First hole band in a continuum model of alternately twisted trilayer WSe₂ at 2.5°

Take a moiré period of 7.6 nm and a mass of 0.43 mₑ, rounded so that a wave p = (h, j), in reciprocal vectors 60° apart, costs 81|p|² = 81(h² + hj + j²) meV. Summing over g = (1, 0), (−1, 1), (0, −1), and with illustrative couplings, one valley's holes see −16 Σ cos(g·r + 75°) in layer 1, −32 Σ cos(g·r − 75°) in layer 2 and −16 Σ cos(g·r + 75°) in layer 3. Tunnelling out of layer 2 multiplies by −9 Σ exp(iq·r), over q = (−1/3, −1/3), (2/3, −1/3), (−1/3, 2/3). Bloch vector k has p = k + G + K in layers 1 and 3 and k + G − K in layer 2, with K = (1/3, 1/3). G is any reciprocal vector. With bands E₁(k) ≤ E₂(k) ≤ …, bound the first one's width W and the gap Δ = min E₂ − max E₁, and test whether the band is topological.

Bounds not marked as approximate are rounded outwards (lower ones down, upper ones up), scaled squared distances up and margins down. Percentages and bounds on W and Δ come from the printed numbers.

The potential is at least −67.9 and the tunnelling at most 38.2 in norm, so H ≥ 81|p|² − 106.1. Using that on the waves beyond a cutoff, in the Schur complement, gives a lower matrix to set against Ritz's. At Γ and ±K, combine each wave with its turns by 120°, which takes (1, 0) to (−1, 1), and by 240°, weighted by 1, ωᵐ and ω²ᵐ, with ω = exp(2πi/3). H conserves this rotation index m, and the waves with |p|² ≤ 1/3 give these small matrices:

k | m | layer: diagonal entry | size of coupling | lowest level ≤ | with more waves
Γ | 0 | 1: 27 − 16 cos 75° ≈ 22.86; 2: 27 − 32 cos 75° ≈ 18.72; 3: 27 − 16 cos 75° ≈ 22.86 | 18, 18 | −4.7 | [−9.3, −9.2]
Γ | 1 | 1: 27 − 16 cos 195° ≈ 42.45; 2: 27 − 32 cos 195° ≈ 57.91; 3: 27 − 16 cos 195° ≈ 42.45 | 9, 9 | 35.3 | [20.5, 20.6]
Γ | 2 | 1: 27 − 16 cos 315° ≈ 15.69; 2: 27 − 32 cos 315° ≈ 4.37; 3: 27 − 16 cos 315° ≈ 15.69 | 9, 9 | −3.8 | [−8.1, −8.0]
K | 0 | 1: 27 − 16 cos 75° ≈ 22.86; 2: 0; 3: 27 − 16 cos 75° ≈ 22.86 | 9√3, 9√3 | −13.4 | [−24.4, −24.3]
K | 1 | 1: 27 − 16 cos 315° ≈ 15.69; 3: 27 − 16 cos 315° ≈ 15.69 | 0 | 15.7 | [9.9, 10.0]
K | 2 | 1: 27 − 16 cos 195° ≈ 42.45; 3: 27 − 16 cos 195° ≈ 42.45 | 0 | 42.5 | [27.6, 27.7]
−K | 0 | 1: 0; 2: 27 − 32 cos 75° ≈ 18.72; 3: 0 | 9√3, 9√3 | −14.5 | [−19.5, −19.4]
−K | 1 | 2: 27 − 32 cos 315° ≈ 4.37 | – | 4.4 | [−5.8, −5.7]
−K | 2 | 2: 27 − 32 cos 195° ≈ 57.91 | – | 58.0 | [31.5, 31.6]

In the whole zone |k| ≤ 1/√3, and one lower matrix serves for all levels below 11 if the omitted waves lie higher:

waves | omitted waves at least | upper − lower for E₁ and E₂ at the corners
36 | 81(√(13/3) − 1/√3)² − 106.1 ≈ 77 | up to about 2.8
63 | 81(√(19/3) − 1/√3)² − 106.1 ≈ 199 | up to about 0.067
108 | 81(√(31/3) − 1/√3)² − 106.1 ≈ 457 | up to about 0.00041

The rotations and a mirror with complex conjugation leave 1/6 of the zone, a triangle with corners Γ = (0, 0), K′ = (2/3, −1/3) and K = (1/3, 1/3) (K′ is equivalent to −K). Cut it into cells, and let μ ≤ E₁ be the lower matrix's least eigenvalue. For any point c, μ − 81|k − c|² is concave in k, so its least value at the corners bounds the whole cell. With rounded entries, four triangles give E₁ ≥ −26.7:

corners | μ there | c | 81 × squared distance to c | least difference
Γ, (1/3, −1/6), (1/6, 1/6) | −9.3, −17.5, −20.1 | (0.22, 0.06) | 5.3, 3.2, 0.7 | −20.8
(1/6, 1/6), (1/3, −1/6), K | −20.1, −17.5, −24.4 | (0.33, 0.17) | 2.3, 9.1, 2.3 | −26.7
(1/3, −1/6), (1/2, 0), K | −17.5, −21.4, −24.4 | (0.33, 0.17) | 9.1, 2.4, 2.3 | −26.7
(1/3, −1/6), K′, (1/2, 0) | −17.5, −19.5, −21.4 | (0.55, −0.12) | 4.8, 2.8, 0.9 | −22.3

From above, freeze each cell's lowest state at its centre. Its energy is convex in k, so the corners prove E₁ ≤ −7.7:

corners | frozen state's energy there
Γ, (1/6, −1/12), (1/6, 1/6) | −7.7, −11.9, −18.0
(1/6, −1/12), (1/3, −1/6), (1/6, 1/6) | −12.7, −15.3, −16.5
(1/6, 1/6), (1/3, −1/6), K | −19.6, −10.7, −22.0
(1/3, −1/6), K′, K | −14.5, −12.6, −15.5

E₂ is bounded from below like E₁, after adding to the lower matrix a large multiple of the projector on the centre's lowest state, which has rank one. Conversely, E₁ ≤ −24.393 at K, E₁ ≥ −9.240 at Γ and E₂ ≤ −8.021 at Γ, so Δ ≤ 1.219 and W ≥ 15.153. The slack is the distance to that, as a share of it. Now bisect the worst cell repeatedly, each half keeping its parent's bound if that is better. Here the corner values and distances aren't rounded.

triangles, at most | min E₁ ≥ | max E₁ ≤ | min E₂ ≥ | W ≤ | slack | time
4 | −26.6 | −7.7 | −9.1 | 18.9 | 25% | 0.3 s
16 | −24.406 | −9.232 | −8.032 | 15.174 | 0.14% | 1.3 s

So 15.153 ≤ W ≤ 15.174 and 1.200 ≤ Δ ≤ 1.219 meV. The band is isolated, with Δ/W ≥ 0.079, and has m = 0, 0 and 0 at Γ, K and −K. Up to sign, their sum is the Chern number modulo 3, so that is a multiple of 3, perhaps zero.

As the phase varies from its 75°, these are the lowest state's m and the least margin by which it lies below the next:

phase | Γ | K | −K
10° | 0, by 45 | 0, by 48 | 0, by 34
40° | 0, by 34 | 0, by 45 | 0, by 27
70° | 0, by 6.3 | 0, by 35 | 0, by 16
100° | 2, by 21 | 0, by 31 | 1, by 1.7
130° | 2, by 27 | 0, by 31 | 1, by 6.3
160° | 2, by 17 | 0, by 29 | 0, by 2.6

So bands 1 and 2 touch at Γ and −K between 70 and 100°, and at −K between 130 and 160°.